A donor in a parabolic wire

The confinement has ω_x = 0.1 and ω_y = 0.25. In effective atomic units and without spin, H = ½p² + 0.005x² + 0.03125y² − 1/r. Enclose E, the lowest level with even parity under x → −x, even parity under y → −y and odd parity under z → −z, in the 3D continuum.

Bounds, including intermediate ones, are rounded outwards (lower ones down, upper ones up), and each ε up to which W ≥ 0 is proved is rounded down. Gaps and percentages come from the printed numbers.

Expanded, H = H₀ − 1/r with H₀ = ½p² + 0.005x² + 0.03125y². Its normal modes have Ω = 0.1 along x; Ω = 0.25 along y, and motion along z is free. So its spectrum in the sector starts at E₀ = 0.175.

Dropping the harmonic terms leaves the Coulomb level n = 2, so E ≥ −1/8. Giving 0.395p² to the attraction puts its level n = 2 at −0.125/0.79. Then H₀ − 0.395p² starts at 0.175·√0.21 ≥ 0.0801. Together, E ≥ −0.0782. From above, the trial function r e^(−λr) with nℓ, abs(m) = 2p, 0 has ⟨H⟩ = 0.5λ² − 0.5λ + 0.054375/λ², and λ = 0.75 gives E ≤ 0.0030.

To prove E ≥ ε, show that H − ε has no negative eigenvalue. For a share t of the kinetic energy, write H − ε = [t(p² + λ²)/2 − 1/r] + W. The bracket is diagonal in the Sturmians, which are Coulomb functions with the common exponent λ and ⟨1/r⟩ = 1. Its entries are tλn − 1, with n = radial nodes + ℓ + 1, so only the first few are negative. If W ≥ 0, then W ≥ WP(PWP)⁻¹PW for any projector P (Aronszajn), and with P on a few Sturmians that leaves a finite matrix. For one function φ, with w = ⟨s, Wφ⟩ on each Sturmian s, the determinant changes sign, so that one negative eigenvalue is lifted, if ⟨φ, Wφ⟩ + Σw²/(tλn − 1) < 0. Sturmians left out of a table have w = 0.

Take t = 0.45, λ = 0.9 and ε = −0.053. Then H₀ − 0.225p² starts at 0.175·√0.55 ≥ 0.12978. That is at least ε + tλ²/2 = 0.12925, so W ≥ 0. For the single Sturmian φ with nℓ, abs(m) = 2p, 0,
  Wφ = [0.99/r − 0.352 + 0.005x² + 0.03125y²]φ.
The table has each operator's element between s and φ at λ = 1. By scaling, w is their sum with the weights −0.352/0.9 ≈ −0.39111, 0.005/0.9³ ≈ 0.0068587 and 0.03125/0.9³ ≈ 0.042867, plus 0.99 for s = φ.
s (nℓ, abs(m)) | overlap | x² | y² | w | tλn − 1 | w²/(tλn − 1)
2p, 0 | 2 | 3 | 3 | 0.3570 | −0.19 | −0.6708
3p, 0 | −1 | −9/2 | −9/2 | 0.1673 | 0.215 | 0.1302
4p, 0 | 0 | 9√10/10 | 9√10/10 | 0.1415 | 0.62 | 0.03229
4f, 2 | 0 | 2√6 | −2√6 | −0.1764 | 0.62 | 0.05019
4f, 0 | 0 | −6√10/5 | −6√10/5 | −0.1887 | 0.62 | 0.05743
5p, 0 | 0 | −3√5/10 | −3√5/10 | −0.03336 | 1.025 | 0.0011
5f, 2 | 0 | −√3 | √3 | 0.06237 | 1.025 | 0.003795
5f, 0 | 0 | 3√5/5 | 3√5/5 | 0.06671 | 1.025 | 0.004342
The last column and ⟨φ, Wφ⟩ = 0.3570 add up to −0.034 < 0. That lifts the bracket's only negative entry, so E ≥ −0.053.

A mixture φ = Σ c·s does better, at t = 0.61, λ = 0.7 and ε = −0.041. Then H₀ − 0.305p² starts at 0.175·√0.39 ≥ 0.10928. That covers ε + tλ²/2 = 0.10845. With ⟨X⟩ for ⟨s, Xφ⟩ at λ = 0.7,
  w = ⟨s, Wφ⟩ = 0.273·n·c − 0.204⟨1⟩ + 0.005⟨x²⟩ + 0.03125⟨y²⟩.
s (nℓ, abs(m)) | c | ⟨1⟩ | ⟨x²⟩ | ⟨y²⟩ | w | tλn − 1 | w²/(tλn − 1)
2p, 0 | 5 | 12.8571 | 30.6122 | 30.6122 | 1.21684 | −0.146 | −10.1418
3p, 0 | 1 | −2.85714 | −30.6122 | −30.6122 | 0.292164 | 0.281 | 0.303772
4p, 0 | 0 | −2.25877 | 0 | 0 | 0.460789 | 0.708 | 0.299896
4f, 2 | 0 | 0 | 35.7068 | −35.7068 | −0.937304 | 0.708 | 1.24087
4f, 0 | 0 | 0 | −27.6584 | −27.6584 | −1.00262 | 0.708 | 1.41984
5p, 0 | 0 | 0 | 13.6902 | 13.6902 | 0.496270 | 1.135 | 0.216990
5f, 2 | 0 | 0 | 10.0994 | −10.0994 | −0.265109 | 1.135 | 0.06192
5f, 0 | 0 | 0 | −7.82298 | −7.82298 | −0.283583 | 1.135 | 0.0708540
6p, 0 | 0 | 0 | −5.17441 | −5.17441 | −0.187572 | 1.562 | 0.02252
6f, 2 | 0 | 0 | −10.71205 | 10.71205 | 0.281191 | 1.562 | 0.05062
6f, 0 | 0 | 0 | 8.29752 | 8.29752 | 0.300785 | 1.562 | 0.05792
Here Σ cw = 6.376 and the last column sums to −6.397. Their total is negative, so E ≥ −0.041.

Now P takes all Sturmians with n ≤ N. The upper bound is Rayleigh–Ritz's in the same shells, with its own λ, and both are checked in interval arithmetic.
N | functions | λ | t | lower | upper | gap/binding | seconds, given λ
2 | 1 | 0.85 | 0.48 | −0.049 | 0.003 | 0.26 | 0.01
3 | 2 | 0.7 | 0.61 | −0.041 | −0.004 | 0.18 | 0.01
4 | 5 | 0.95 | 0.38 | −0.0340 | −0.0243 | 0.048 | 0.01
6 | 14 | 0.95 | 0.37 | −0.0303 | −0.02802 | 0.011 | 0.01
8 | 30 | 1.2 | 0.25 | −0.02896 | −0.02854 | 0.0021 | 0.02
11 | 70 | 1 | 0.34 | −0.028734 | −0.028680 | 2.7e-4 | 0.02
15 | 168 | 1.2 | 0.25 | −0.0286996 | −0.02869727 | 1.1e-5 | 0.07
21 | 440 | 1.5 | 0.16 | −0.028697971 | −0.028697928 | 2.1e-7 | 0.6
The binding energy obeys 0.203697928 ≤ E₀ − E ≤ 0.203697971, and relative gaps use its lower end. The earlier lower bounds fall short of the best upper one by 47% (free atom), 24% (shared kinetic energy), 12% (one-function projection) and 6.0% (mixture). For a host like InP (mass 0.08, permittivity 12.5) the energy unit is 13.9 meV, so this level lies about 2.83 meV below E₀.

Perturbation theory from −1/8 adds 0.2175 at first order, and −0.5551 (ℓ = 1) and −0.6146 (ℓ = 3) at second order. Its total, −1.08, is below the best lower bound by 516% of the binding energy.

Keeping only the lowest angular momenta, at N = 15 and the same λ, with t searched afresh:
max ℓ | its weight in ψ at N = 21 (uncertified) | lower | upper
1 | 0.93869 | −0.050 | −0.005
3 | 0.05569 | −0.0325 | −0.0254
5 | 0.00498 | −0.02940 | −0.02818
7 | 5.6e-4 | −0.02884 | −0.028608
9 | 7.4e-5 | −0.028727 | −0.028681

At N = 15 and λ = 1.2, a small t leaves more Sturmians with tλn < 1, and a large t makes W ≥ 0 fail sooner:
t | 1/(tλ) | W ≥ 0 is proved up to ε = | lower
0.03 | 27.8 | 0.1507 | none found
0.06 | 13.9 | 0.1264 | −0.02888
0.1 | 8.33 | 0.0940 | −0.028712
0.25 | 3.33 | −0.0285 | −0.0286996
0.5 | 1.67 | −0.2363 | −0.237

The best Ritz function's moments (uncertified), with the first trial's in brackets, are ⟨1/r⟩ ≈ 0.324 (0.375), ⟨x²⟩ ≈ 2.90 (2.67), ⟨y²⟩ ≈ 1.67 (2.67) and ⟨z²⟩ ≈ 12.2 (8.00).

Other levels, bounded the same way:
sector | level | lower | upper | level − E ≥ | ≤
even in x, even in y, even in z | 1 | −0.46837 | −0.46836 | −0.43968 | −0.43966
odd in x, even in y, even in z | 1 | 0.00303 | 0.00304 | 0.03172 | 0.03174
odd in x, even in y, odd in z | 1 | 0.13524 | 0.13525 | 0.16393 | 0.16395

Varying a factor on the confining frequencies:
factor | E₀ | binding at least | at most
0.3 | 0.0525 | 0.16223 | 0.16224
0.7 | 0.1225 | 0.18953 | 0.18955
1 | 0.175 | 0.20369 | 0.20370
1.4 | 0.245 | 0.21834 | 0.21836